Temple's bound with a proved gap for a 12-site piece of the triangular lattice in the Hubbard model

The sites, with one orbital each, lie on a triangular grid:

                 1
   2   3   4   5
 6   7   8       9
          10  11  12

The 17 nearest-neighbour bonds are 2–3–4–5, 6–7–8, 10–11–12, 1–5, 2–6, 2–7, 3–7, 3–8, 4–8, 5–9, 8–10, 9–11 and 9–12. The Hamiltonian is H = −t Σ hᵢⱼ + Σ εᵢnᵢ + U Σ nᵢ↑nᵢ↓, where hᵢⱼ = Σσ (c†ᵢσ cⱼσ + h.c.) hops along a bond. Here t = 1 and U = 4, so energies are in units of t. The site energy εᵢ is −1 on site 6, and 0 elsewhere.

With five electrons and total spin 1/2, this finite lattice model has 8,580 multiplets, with energies E₀ ≤ E₁ ≤ …. We bound E₀ from both sides, using only products of the Hamiltonian with vectors.

Bounds are rounded outwards: lower ones (including Temple's ρ) down, and upper ones (the mean energies) up. Differences and percentages come from the printed numbers.

Temple's inequality says that a state with mean energy m and variance σ² gives E₀ ≥ m − σ²/(ρ − m), provided that m < ρ ≤ E₁. It follows from ⟨(H − E₀)(H − ρ)⟩ ≥ 0. A Ritz value for E₁ is an upper bound, so it can't serve as ρ. But the repulsion is positive, so no level Eⱼ falls as U grows, and at U = 0 all are known. The one-electron levels are −3.3806, −2.4061, −1.7160, −1.3084, −0.4122, 0.1270, 0.5641, 0.7185, 1.2925, 1.4867, 1.8115 and 2.2231. Listing their occupations from the lowest up, the free doublets begin:

level | occupations | energy
E₀ | 221 | −13.2894
E₁ | 2201 | −12.8818
E₂ | 212 | −12.5993
E₃–E₄ | 2111 | −12.1917
E₅ | 22001 | −11.9856
E₆ | 2102 | −11.7841
E₇ | 122 | −11.6248

The free E₁ gives ρ = −12.882, but at U = 4 the best trial state has m = −11.8192479, which is above it. So start from E₇ ≥ −11.625 and raise U in steps, with the start and the steps planned from the numerical low spectrum up to the final U. Eⱼ ≥ x means that at most j levels lie below x, so finding i of them in a window under x leaves at most j − i below the window, there and at all larger U. Residuals verify each value to 10⁻⁴ (0.2 s in all, without the planning).

U | known | eigenvalues found below that | conclusion
0.25 | E₇ ≥ −11.625 | −11.6531 | E₆ ≥ −11.654
0.7 | E₆ ≥ −11.654 | −11.6598 | E₅ ≥ −11.660
1.1 | E₅ ≥ −11.660 | −11.6644, −11.6974 | E₃ ≥ −11.698
1.9 | E₃ ≥ −11.698 | −11.7136 | E₂ ≥ −11.714
3.4 | E₂ ≥ −11.714 | −11.72191 | E₁ ≥ −11.723

So ρ = −11.723 is valid at U = 4, whereas such a chain from E₅ or E₆ is estimated to end near −12.06 or −11.87. The trial states are Lanczos vectors grown from the free ground doublet, which has Σ⟨nᵢ↑nᵢ↓⟩ = 0.00070 + 0.04304 + 0.05561 + 0.03315 + 0.02099 + 0.08773 + 0.06581 + 0.04752 + 0.08446 + 0.00571 + 0.07575 + 0.04472 = 0.56519, and so m ≈ −13.2894 + 4×0.56519. The tridiagonal matrix begins with −11.03, −2.40, 1.72, −0.50, −0.80 on its diagonal and 2.52, 3.33, 6.60, 5.00 beside it. Lehmann's bound is Temple's for the vector of the same Krylov space that makes it highest. Widths are shares of the 0.791 that m gains in all.

Lanczos steps | m ≥ E₀ | σ² | ρ − m | Temple | width | Lehmann | width
0 | −11.028 | 6.33 | −0.695 | no bound | – | no bound | –
1 | −11.708 | 0.754 | −0.015 | no bound | – | no bound | –
2 | −11.7688 | 0.211 | 0.0458 | −16.4 | 585% | −15.6 | 484%
3 | −11.7957 | 0.0852 | 0.0727 | −12.97 | 148% | −12.60 | 102%
4 | −11.8065 | 0.0470 | 0.0835 | −12.37 | 71% | −12.13 | 41%
6 | −11.8149 | 0.0114 | 0.0919 | −11.94 | 16% | −11.878 | 8.0%
8 | −11.817 | 0.00367 | 0.094 | −11.857 | 5.1% | −11.834 | 2.1%
10 | −11.8178 | 0.00234 | 0.0948 | −11.843 | 3.2% | −11.8249 | 0.90%
12 | −11.8184 | 0.00139 | 0.0954 | −11.833 | 1.8% | −11.8220 | 0.46%
15 | −11.8189 | 0.000708 | 0.0959 | −11.8263 | 0.94% | −11.8204 | 0.19%
20 | −11.81920 | 0.000136 | 0.09620 | −11.8207 | 0.19% | −11.81955 | 0.044%
25 | −11.8192479 | 0.0000085 | 0.0962479 | −11.819337 | 0.011% | −11.819285 | 0.0047%

Taking E₀ ≈ −11.8192479, after six steps the upper bound is off by 0.0043 and Temple's by 0.12. The inequality allows the admixed states to sit at ρ, 0.0962 above E₀, while their typical excitation energy σ²/(m − E₀) is 0.0114/0.0043 ≈ 2.7. The numerical E₁ ≈ −11.598 in place of ρ would narrow Temple's last bracket by a factor of 2.30. Temple's last bound is −11.819337, and Lehmann's best gives −11.819285 ≤ E₀ ≤ −11.8192479. This doublet is nondegenerate, with the next at least 0.0962479 higher.